Order of two Bloch levels at Γ in a hexagonal lattice with plane group p6mm

A particle in the infinite continuum has H = −∇² + V, with

V = 0.3 C₁
C₁ = cos(3x − 2y) + cos(3x − y) + cos(2x − 3y) + cos(2x + y) + cos(x − 3y) + cos(x + 2y)

The coordinates are the phases bᵢ·r of the cell's reciprocal basis, so ∇² = ∂x² + ∂x∂y + ∂y², with energies in units of ħ²b₁²/2m. Reciprocal vectors G = (h, j) have integer entries, and |G|² = h² + hj + j².

At Bloch vector k = (0, 0), sector A is odd under (x, y) → (−x + y, y) and (x − y, −y). Sector B is even under (−x + y, y), and odd under (y, x). Bound their lowest levels, E_A and E_B, and Δ = E_B − E_A.

Bounds are rounded outwards (lower ones down, upper ones up), and each term in a sum's upper bound is rounded up. Percentages, and bounds on Δ for this V, come from the printed numbers.

Term by term V ≥ −(0.3×6) = −1.8, and subdividing the cell proves V ≥ v = −0.901.

Sector A has symmetrized waves of kinetic energy 1, 3, 4, …, of which nine are needed.

function | kinetic energy t | mean square
f₁ = cos x − cos(x − y) | 1 | 1
f₂ = cos(x − 2y) − cos(x + y) | 3 | 1
f₃ = cos 2x − cos(2x − 2y) | 4 | 1
f₄ = cos(2x − 3y) − cos(2x + y) | 7 | 1
f₅ = cos(x − 3y) − cos(x + 2y) | 7 | 1
f₆ = cos 3x − cos(3x − 3y) | 9 | 1
f₇ = cos(2x − 4y) − cos(2x + 2y) | 12 | 1
f₈ = cos(4x − 3y) − cos(4x − y) | 13 | 1
f₉ = cos(3x − 4y) − cos(3x + y) | 13 | 1

C₁f₁ = −(1/2) f₂ − (1/2) f₃ + (1/2) f₄ + (1/2) f₅ − (1/2) f₆ − (1/2) f₇ − (1/2) f₈ − (1/2) f₉
Vf₁ = −0.15 f₂ − 0.15 f₃ + 0.15 f₄ + 0.15 f₅ − 0.15 f₆ − 0.15 f₇ − 0.15 f₈ − 0.15 f₉

So f₁ has energy θ = 1, and squared couplings (after normalization) w₂ = 0.15² = 0.0225, w₃ = 0.15² = 0.0225, w₄ = 0.15² = 0.0225, w₅ = 0.15² = 0.0225, w₆ = 0.15² = 0.0225, w₇ = 0.15² = 0.0225, w₈ = 0.15² = 0.0225 and w₉ = 0.15² = 0.0225. Orthogonal to f₁, H ≥ t + v ≥ 3 − 0.901 = 2.099. By the Schur complement, any E below 2.099 with Σ w/(t + v − E) ≤ θ − E is a lower bound. At E = 0.951 the sum is 0.0225/1.148 + 0.0225/2.148 + 0.045/5.148 + 0.0225/7.148 + 0.0225/10.148 + 0.045/11.148 ≤ 0.0196 + 0.0105 + 0.0088 + 0.0032 + 0.0023 + 0.0041 = 0.0485, and θ − E = 0.049, so E_A ≥ 0.951. Temple's inequality, with variance Σw = 0.18 and the second level at least 2.099, gives 1 − 0.18/1.099 ≥ 0.836. V averages 0 in f₂, so f₁ + u f₂ has energy (1 − 0.3 u + 3 u²)/(1 + u²), and u = 0.075 gives E_A ≤ 0.989.

Sector B starts at t = 1, 4, 7, …, of which five are needed.

function | t | mean square
g₁ = sin x − sin y − sin(x − y) | 1 | 3/2
g₂ = sin 2x − sin 2y − sin(2x − 2y) | 4 | 3/2
g₃ = sin(3x − 2y) − sin(3x − y) + sin(2x − 3y) − sin(2x + y) − sin(x − 3y) + sin(x + 2y) | 7 | 3
g₄ = sin 3x − sin 3y − sin(3x − 3y) | 9 | 3/2
g₅ = sin(4x − 3y) − sin(4x − y) + sin(3x − 4y) − sin(3x + y) − sin(x − 4y) + sin(x + 3y) | 13 | 3

C₁g₁ = g₂ + (1/2) g₃ − g₄ − (1/2) g₅
Vg₁ = 0.3 g₂ + 0.15 g₃ − 0.3 g₄ − 0.15 g₅

Here θ = 1, and w₂ = 0.3² = 0.09, w₃ = 0.15²×2 = 0.045, w₄ = 0.3² = 0.09 and w₅ = 0.15²×2 = 0.045. E must stay below 4 − 0.901 = 3.099. At E = 0.932 the sum is 0.09/2.167 + 0.045/5.167 + 0.09/7.167 + 0.045/11.167 ≤ 0.0416 + 0.0088 + 0.0126 + 0.0041 = 0.0671, and θ − E = 0.068, so E_B ≥ 0.932. Temple's inequality, with variance Σw = 0.27, gives 1 − 0.27/2.099 ≥ 0.871. V averages 0 in g₂, so g₁ + u g₂ has energy (1 + 0.6 u + 4 u²)/(1 + u²), and u = −0.099 gives E_B ≤ 0.971.

So far −0.057 ≤ Δ ≤ 0.02, which leaves the order open. Now let P project on a sector's n functions of least kinetic energy, listed above or not. Ritz's upper bound ignores the rest. Schur's lower bound keeps the couplings to them, but lowers V to −0.901 among them. Aronszajn's lowers W = V + 0.901 ≥ 0 to WP(PWP)⁻¹PW, and also bounds the second level, which Temple's inequality needs.

sector | n | Ritz (upper) | Schur | Aronszajn | Temple | (upper − best lower)/splitting | time
A | 1 | 1.000 | 0.951 | 0.954 | 0.842 | 246% | 3 ms
A | 3 | 0.984 | 0.965 | 0.966 | 0.915 | 96% | 14 ms
A | 7 | 0.9732 | 0.9675 | 0.9675 | 0.9414 | 30% | 3 ms
A | 18 | 0.9679966 | 0.9679907 | 0.9679907 | 0.9679142 | 0.031% | 4 ms
A | 41 | 0.96799095 | 0.96799094 | 0.96799094 | 0.96799092 | 5.3×10⁻⁵% | 6 ms
B | 1 | 1.000 | 0.933 | 0.937 | 0.878 | 336% | 3 ms
B | 3 | 0.963 | 0.947 | 0.947 | 0.920 | 85% | 3 ms
B | 7 | 0.949283 | 0.949254 | 0.949254 | 0.949073 | 0.15% | 3 ms
B | 17 | 0.94925526 | 0.94925525 | 0.94925525 | 0.94925523 | 5.3×10⁻⁵% | 3 ms

Hence −0.01873570 ≤ Δ ≤ −0.01873568, and B is lower. Among all the levels at this k (uncertified), E_A is shared by bands 6 and 7 and E_B is band 5.

First-order perturbation theory gives Δ = 0, missing the splitting. Second order gives 1 − 0.0225/2 − 0.0225/3 − 0.045/6 − 0.0225/8 − 0.0225/11 − 0.045/12 ≈ 0.9651 for A, which is provably too low, by about 15% of |Δ|. For B it gives 1 − 0.09/3 − 0.045/6 − 0.09/8 − 0.045/12 ≈ 0.9475, which is provably too low, by about 9.4% of |Δ|.

With λV in place of V, the two unrounded second-order sums predict Δ ≈ −0.01764 λ².

λ | predicted | certified Δ
−1 | −0.0176 | [−0.0155, −0.0154]
0.25 | −0.00110 | [−0.00113, −0.00112]
0.5 | −0.00441 | [−0.00458, −0.00457]
1 | −0.0176 | [−0.0188, −0.0187]
2 | −0.0706 | [−0.0758, −0.0757]
4 | −0.282 | [−0.285, −0.284]